Rabi-coupled bosons on the zincblende lattice at filling 1

Each site of the infinite zincblende lattice (the diamond net, with A and B sites alternating) holds any number of bosons a and b, with n = n_a + n_b. An A site (1/2 of all) has 4 neighbours, and a B site has 4 neighbours.
H = −Σ_⟨ij⟩ K_ij + Σ u_i, with K_ij = a_i†a_j + b_i†b_j + h.c. and u = 5n_a(n_a − 1) + 5n_b(n_b − 1) − 5n_a n_b − 3(a†b + b†a), to which B sites add 8n.
Bound e, the lowest energy per site at mean density ⟨n⟩ = 1.

Bounds and percentage ranges are rounded outwards (lower ends down, upper ends up). Gaps and other percentages come from the printed numbers.

Anderson's bound writes H as a sum of overlapping cluster Hamiltonians h, each at least its lowest level. A chemical potential handles the density: replacing u by v = u + 3n shifts e by 3. Each h conserves N = Σ n, so small N can be diagonalized (levels at or near the minimum are rounded down, to certified floors). For the tail of large N, h is bounded by a sum of one-site floors, since ±K_ij ≤ n_i + n_j, and minimizing over the composition, with a†b + b†a ≤ n, gives u ≥ (5/4)n² − 8n before the shift on B.
A bond, from A to B, has h = −K₁₂ + ¼v₁ + ¼v₂. For N = 0…5 the lowest levels are 0, −0.414, −0.9814, −0.904, −0.588, 0.044, and none is below 0.941 from there to N = 8. For whole n the floor is 0.3125n² − 2.25n ≥ 2n − 14.4375 on A and 0.3125n² − 0.25n ≥ 2n − 4 on B, so h ≥ 2N − 18.4375, which is at least −0.4375 from N = 9 on. So e ≥ −3 + 2 × (−0.9814) ≥ −4.963.

Trial states bound e from above. The best Gutzwiller product of one-site states that was found has probabilities P(0), P(1), … ≈ 0.078, 0.296, 0.474, 0.135, 0.016, 0.001, <0.001, … with |⟨a⟩| = 0.82 and |⟨b⟩| = 0.82 on A, and 0.752, 0.216, 0.030, 0.002, <0.001, … with |⟨a⟩| = 0.37 and |⟨b⟩| = 0.37 on B. From its unrounded amplitudes, on-site energy −1.8971 and hopping −2.4367 give e ≤ −4.333. Products of clusters of 2 sites, holding 1/4 of the bonds, give −4.346.

In the table, a cluster's bonds first have equal weights within a class, each with its share of its ends. Then each u, n and bond gets its own weight. The chemical potential is optimized for every entry. Sectors up to the listed N are certified one by one, on symmetric states, which hold the lowest level by Perron–Frobenius. Gaps from the reweighted bounds to −4.346 are relative to T = 2.43, the size of the hopping energy in the cluster product.
clusters | sites | N ≤ | states in the largest sector | e ≥ (equal) | e ≥ (reweighted) | gap | seconds
bonds | 2 | 18 | 1330 | −4.963 | −4.963 | 25% | 0.3
pairs of adjacent bonds | 3, 3 | 14 | 5916 | −4.731 | −4.637 | 12% | 2

Once averaged over the lattice's symmetries, a state has the same ⟨n⟩, ⟨u⟩ and ⟨K⟩ throughout each class, and reweighting exploits that. The optimum of the equally weighted pairs of adjacent bonds has these uncertified averages:
part | averages | its best share of the class's u or K
α: 1 A site of degree 2 | ⟨n⟩ = 1.68, ⟨u⟩ = −5.72 | <0.01
β: 2 B sites of degree 1 | ⟨n⟩ = 0.17, ⟨u⟩ = 0.89 | <0.01
2 bonds α–β | ⟨K⟩ = 1.05 | <0.01
γ: 1 B site of degree 2 | ⟨n⟩ = 0.30, ⟨u⟩ = 1.51 | 1.00
δ: 2 A sites of degree 1 | ⟨n⟩ = 1.85, ⟨u⟩ = −6.07 | 1.00
2 bonds γ–δ | ⟨K⟩ = 1.34 | 1.00
After reweighting, and leaving out any cluster whose bonds get almost no weight, ⟨u⟩ = −5.75 on A sites, ⟨u⟩ = 1.28 on B sites and ⟨K⟩ = 1.20 on bonds. Leaving the weights of n, of u or of the bonds unoptimized gives −4.687, −4.679 or −4.689. With all weights free, also making equivalent sites agree on every P(n) up to n = 4 adds nothing visible. Thus −4.637 ≤ e ≤ −4.346, and the Gutzwiller bound is too high by 0.53% to 13% of T.

With the hopping scaled by s, using reweighted bonds:
s | e ≥ | Gutzwiller e ≤
1/4 | −3.650 | −3.552
1/2 | −3.934 | −3.552
3/4 | −4.382 | −3.806
5/4 | −5.645 | −4.999
3/2 | −6.402 | −5.749
2 | −8.064 | −7.397
As e is concave in s, the true hopping energy at s = 1 is at least (−8.064 + 4.346)/1 = −3.718 and at most (−4.346 + 3.65)/0.75 = −0.928.